Laser alignment of 2-cyanotoluene at 10 GW/cm²

Treat 2-cyanotoluene (SMILES Cc1ccccc1C#N) as a rigid rotor with polarizabilities 19.74, 15.54 and 8.56 Å³ along its principal axes of inertia a, b and c (B3LYP/def2-SVPD), in a linearly polarized, nonresonant laser. With no angular momentum about the polarization, a state is a function of the polarization's direction n = (x, y, z) in that frame. In GHz, with L = −i n×∇ on the unit sphere, rounded rotational constants, a coupling of 0.3163 per Å³·GW/cm² and an isotropic shift dropped,

H = 2.86 L_x² + 1.49 L_y² + 0.987 L_z² − 35.4x² − 22.1y².

Ignoring nuclear spin, bound the ground level E, the distance δ to the lowest level that is odd under n → −n, and the alignment ⟨x²⟩. All claims are about this model, not about experiment.

Bounds, including derived ones, are rounded outwards (lower ones down, upper ones up). Percentages come from the printed numbers.

Write X = x², Y = y² and Z = z², so that X + Y + Z = 1. Since ‖(iL_x − w·yz)ψ‖² ≥ 0, L_x² ≥ w(Z − Y) − w²YZ for any real w, and cyclically for the other axes. The choices w = (−1.15, 4.185, −3.185) give

2.86 L_x² ≥ −3.289(Z − Y) − 3.78235YZ,
1.49 L_y² ≥ 6.23565(X − Z) − 26.09619525ZX,
0.987 L_z² ≥ −3.143595(Y − X) − 10.012350075XY,

so H ≥ U ≈ −26.0208X − 21.9546Y − 9.5247Z − 3.7824YZ − 26.0962ZX − 10.0124XY. A quadratic on a triangle is lowest at a corner, or at a stationary point of an edge or of the inside. The corners give −26.0208, −21.9546 and −9.5247, and the stationary points −26.9037 at (0.816, 0, 0.184), −26.9036 at (0.703, 0.297, 0) and −26.9037 at (0.788, 0.075, 0.138). Hence E ≥ −26.904, where the potential alone gives −35.4.

The table shows what each square is worth, with the other w's optimized again. If the w's add to zero, U is the local energy of the exponential of a quadratic form, as in Barta's method. Slack is the distance to the best upper bound below, −25.91199503, relative to the zero-point energy 9.49.

choice | bound | slack
all three free | −26.904 | 10%
sum zero: (−1.065, 4.2, −3.135) | −26.92 | 11%
without 2.86 L_x² | −27.12 | 13%
without 1.49 L_y² | −30.93 | 53%
without 0.987 L_z² | −28.59 | 28%

Here the third free parameter gains almost nothing over Barta's form.

From above, |x|³ has ⟨x²⟩ = 7/9 and energy 2.477·9/5 − 35.4·7/9 − 22.1/9, so E ≤ −25.530, too high by 4.0% of the zero-point energy. To converge, keep the spherical harmonics of one parity up to degree J (Ritz's upper bound), and among the rest replace the potential by −35.4. That lowers H and leaves only degree J + 2 coupled, while higher degrees lie above 0.987(J + 4)(J + 5) − 35.4.

J (even, odd) | E | odd level | δ | time
0, 1 | [−33, −19] | [−28.6, −23.1] | [−10, 10] | 9 ms
2, 3 | [−26.5, −25.2] | [−25.87, −25.66] | [−0.7, 0.9] | 10 ms
4, 5 | [−25.918, −25.894] | [−25.8008, −25.7982] | [0.093, 0.120] | 10 ms
6, 7 | [−25.91203, −25.91183] | [−25.800259, −25.800245] | [0.11157, 0.11179] | 20 ms
8, 9 | [−25.91199566, −25.91199503] | [−25.800256661, −25.800256630] | [0.111738, 0.111740] | 30 ms

This passes the three squares at J = 2. Without the laser δ would be 2.477, so it is now 0.045 of that. E is concave in the coefficient 35.4 of −x², with slope −⟨x²⟩. It is at least −25.6121 at 35 and −26.2132 at 35.8, and at most −25.9119 midway. So (−25.6121 + 25.9119)/0.4 ≤ ⟨x²⟩ ≤ (−25.9119 + 26.2132)/0.4, and the a axis of 2-cyanotoluene has 0.7495 ≤ ⟨x²⟩ ≤ 0.7533. The last Ritz state has means (0.751, 0.141, 0.107) for (X, Y, Z), uncertified.

Gaps and ratios use the printed bounds unless stated. Intermediate decimals and uncertified values are each rounded from full precision.